The fourth electron miniband of a CdTe/CdMgTe superlattice with eight layers in 21.5 nm

At zero in-plane momentum, an electron's envelope u(z) has H = −(d/dz) p (d/dz) + V, with p = (38.1/m) meV nm² for a relative mass m. These model layers repeat without end:

layer | material | d (nm) | V (meV) | m
1 | Cd0.7Mg0.3Te | 0.8 | 360 | 0.12
2 | CdTe | 6 | 0 | 0.1
3 | Cd0.9Mg0.1Te | 1.2 | 120 | 0.11
4 | Cd0.7Mg0.3Te | 2 | 360 | 0.12
5 | CdTe | 4 | 0 | 0.1
6 | Cd0.7Mg0.3Te | 0.5 | 360 | 0.12
7 | CdTe | 6 | 0 | 0.1
8 | Cd0.9Mg0.1Te | 1 | 120 | 0.11

Enclose miniband 4 for all Bloch vectors, in meV.

All bounds are rounded outwards (lower ones down, upper ones up). Widths, gaps and percentages come from the printed bounds.

A free (Neumann) cut lets u jump, so it can only lower the levels. A hard (Dirichlet) one forces u = 0, and can only raise them. Neither leaves any dependence on the Bloch vector. Cutting all eight interfaces leaves boxes with levels V + p(jπ/d)², from j = 0 if free and j = 1 if hard. Here p ≈ 317.50, 381.00, 346.364, 317.50, 381.00, 317.50, 381.00, 346.364 and pπ²/d² ≈ 4896.2, 104.45, 2373.9, 783.40, 235.02, 12534, 104.45, 3418.5. Rounded outwards, the free levels start 0, 0, 0, 104, 104 and the hard ones 105, 105, 236, 418, 418.

Cutting through the middles of layers 1, 4 and 6 leaves three wells.

between layers | lowest free levels ≥ | lowest hard levels ≤
1 and 4 | 35.6, 151.9 | 58.1, 228.0, 493.6
4 and 6 | 53.9, 279.5 | 140.2, 560.5
6 and 1 | 28.6, 137.7, 339.3 | 65.6, 261.7

Sorted, these put miniband 4 in [137.7, 228.0] and miniband 5 above 151.9, which doesn't separate them.

Each level is certified by a count. A layer's solution with end values u and w gives ⟨H − E⟩ = a(u² + w²) − 2buw, where q = √(|E − V|/p), a = pq cot qd and b = pq/sin qd (hyperbolic if E < V). Adding these forms gives an exact Schur complement, a cyclic matrix in which neighbouring interfaces couple by −b (the last by +b if u is antiperiodic). So the levels below E number Σ ⌊qd/π⌋, over layers with E > V, plus that matrix's negative pivots (Wittrick–Williams).

By Floquet theory the bottom of miniband 4 is the fourth antiperiodic level. At E = 162.9, with p and q unrounded in the later columns:

layer | E − V | q | qd | a | b
1 | −197.1 | 0.7879 | 0.630 | 448.094 | 371.764
2 | 162.9 | 0.6539 | 3.923 | 250.984 | −353.635
3 | 42.9 | 0.3519 | 0.422 | 271.269 | 297.398
4 | −197.1 | 0.7879 | 1.576 | 272.520 | 108.112
5 | 162.9 | 0.6539 | 2.616 | −429.048 | 496.132
6 | −197.1 | 0.7879 | 0.394 | 667.515 | 618.868
7 | 162.9 | 0.6539 | 3.923 | 250.984 | −353.635
8 | 42.9 | 0.3519 | 0.352 | 331.944 | 353.618

From the interface before layer 1, the diagonal is 780.038, 699.078, 522.253, 543.789, −156.528, 238.467, 918.499, 582.928 and the corner entry 353.618. These rounded entries have pivots 780, 522, 283, 231, −207, 1427, 650, 0.81, of the same signs as the exact ones, so the count is 2 + 1 = 3 and the bottom is above 162.9.

The top of miniband 4 is the fourth periodic level. At E = 173.9:

layer | E − V | q | qd | a | b
1 | −186.1 | 0.7656 | 0.612 | 445.30 | 373.11
2 | 173.9 | 0.6756 | 4.054 | 199.28 | −325.53
3 | 53.9 | 0.3945 | 0.473 | 266.75 | 299.71
4 | −186.1 | 0.7656 | 1.531 | 266.93 | 110.30
5 | 173.9 | 0.6756 | 2.702 | −547.88 | 605.34
6 | −186.1 | 0.7656 | 0.383 | 665.72 | 619.75
7 | 173.9 | 0.6756 | 4.054 | 199.28 | −325.53
8 | 53.9 | 0.3945 | 0.394 | 328.21 | 355.51

From the interface before layer 1, the diagonal is 773.51, 644.58, 466.03, 533.68, −280.95, 117.84, 865.00, 527.49 and the corner entry −355.51. These rounded entries have pivots 774, 465, 238, 156, −359, 1139, 528, −1.2, of the same signs as the exact ones, so the count is 2 + 2 = 4 and the top is below 173.9.

Bisecting on the same count gives the levels for each choice of cut:

cut at | bottom ≥ | top ≤ | excess over the last row's width | time
every interface | 104 | 418 | 2786% | –
every barrier | 137.7 | 228.0 | 730% | 0.3 s
middle of layer 1 only | 157.0 | 206.5 | 355% | 69 ms on average
middle of layer 2 only | 94.6 | 174.0 | 630% | –
middle of layer 3 only | 148.7 | 187.1 | 253% | –
middle of layer 4 only | 162.46 | 174.03 | 6.3% | –
middle of layer 5 only | 94 | 201 | 883% | –
middle of layer 6 only | 144.4 | 175.6 | 187% | –
middle of layer 7 only | 111.5 | 206.4 | 772% | –
middle of layer 8 only | 162.9 | 192.0 | 167% | –
no cut | 162.95 | 173.83 | – | 64 ms

The free cut in layer 6 loses about 19 at the bottom. Adding γu² just after it and subtracting γu² just before it changes nothing in the uncut crystal, but makes the bound 159.42 at γ = 170, 162.95 at γ = 340 and 151.11 at γ = 680 meV nm. These γ are chosen from the uncut crystal's edge state, as about half, once and twice its p(du/dz)/u ≈ 338 there.

With no cut, the bottom is also at most 162.96 and the top at least 173.82, so the width lies in [10.86, 10.88]. Miniband 3 ends in [93.77, 93.78], so the gap below lies in [69.17, 69.19]. Miniband 5 starts in [206.46, 206.47], so the gap above lies in [32.63, 32.65].